Smearing bounds for an electron gas

Point charges Z fill space on a rigid background of charge density −3/(4πr_s³), with Coulomb forces, in Hartree units. We bound the ground-state energy per particle, ε, at r_s = 1, 3, 15 and 60.

Species | Fixed share | Z | Principal masses | Statistics
A | 1 | 1 | 1, 1, 10 | Fermi, six flavours

Bounds are rounded outwards (lower ones down, upper ones up). Gaps come from the printed numbers.

Following Lieb and Narnhofer, smear each charge over a radius R, with a share Q(y) of it within yR. By Newton's theorem that lowers the repulsion, and with the self-energies Z²α/R added the electrostatic energy is positive. Here α = (1 + ∫₀¹Q²/y² dy)/2. The background costs ZβR²/(2r_s³) more, with β = ∫₀¹y² dQ. The best R = r_s∛(Zα/β) bounds the potential energy by −cZ^(5/3)/r_s, where c = (3/2)∛(α²β).

(a) The density ∝ (1 + 5y²)(1 − y)/y has Q = (6/5)y² − (4/5)y³ + 3y⁴ − (12/5)y⁵, so Q²/y² = (36/25)y² − (48/25)y³ + (196/25)y⁴ − (264/25)y⁵ + (321/25)y⁶ − (72/5)y⁷ + (144/25)y⁸. Then 2α = 1 + 12/25 − 12/25 + 196/125 − 44/25 + 321/175 − 9/5 + 16/25 = 1297/875, and β = 3/5 − 12/25 + 2 − 12/7 = 71/175. So ∛(α/β) = 1.222 and c ≤ 0.9095.

(b) The density ∝ (1 + 5y³)(1 − y²)/y² has Q = (12/13)y − (4/13)y³ + (15/13)y⁴ − (10/13)y⁶, so Q²/y² = 144/169 − (96/169)y² + (360/169)y³ + (16/169)y⁴ − (360/169)y⁵ + (225/169)y⁶ + (80/169)y⁷ − (300/169)y⁸ + (100/169)y¹⁰. Then 2α = 1 + 144/169 − 32/169 + 90/169 + 16/845 − 60/169 + 225/1183 + 10/169 − 100/507 + 100/1859 = 383576/195195, and β = 4/13 − 12/65 + 10/13 − 15/26 = 41/130. So ∛(α/β) = 1.461 and c ≤ 1.0092.

(c) The density ∝ y(1 + y²)(1 − y⁴) has Q = (30/23)y⁴ + (20/23)y⁶ − (15/23)y⁸ − (12/23)y¹⁰, so Q²/y² = (900/529)y⁶ + (1200/529)y⁸ − (500/529)y¹⁰ − (1320/529)y¹² − (255/529)y¹⁴ + (360/529)y¹⁶ + (144/529)y¹⁸. Then 2α = 1 + 900/3703 + 400/1587 − 500/5819 − 1320/6877 − 17/529 + 360/8993 + 144/10051 = 635976832/513113601, and β = 20/23 + 15/23 − 12/23 − 10/23 = 13/23. So ∛(α/β) = 1.031 and c ≤ 0.9015.

The uniform ball has α = β = 3/5 and c = 9/10, the best of these. Ideal Fermi seas, with the masses' geometric mean, bound the kinetic energy by 0.24656/r_s². From above, fermions take the best of a Fermi sea, a polarized one and a polarized determinant of Gaussians on a bcc lattice.

r_s | 1 | 3 | 15 | 60
ε ≥, (a) | −0.6630 | −0.2758 | −0.05954 | −0.01509
ε ≥, (b) | −0.7627 | −0.3091 | −0.06619 | −0.01676
ε ≥, (c) | −0.6550 | −0.2732 | −0.05901 | −0.01496
ε ≥, uniform balls | −0.6535 | −0.2727 | −0.05891 | −0.01494
ε ≤ | −0.0383 (sea) | −0.0821 (polarized) | −0.03818 (crystal) | −0.01223 (crystal)
best gap/(0.9/r_s) | 68% | 64% | 35% | 18%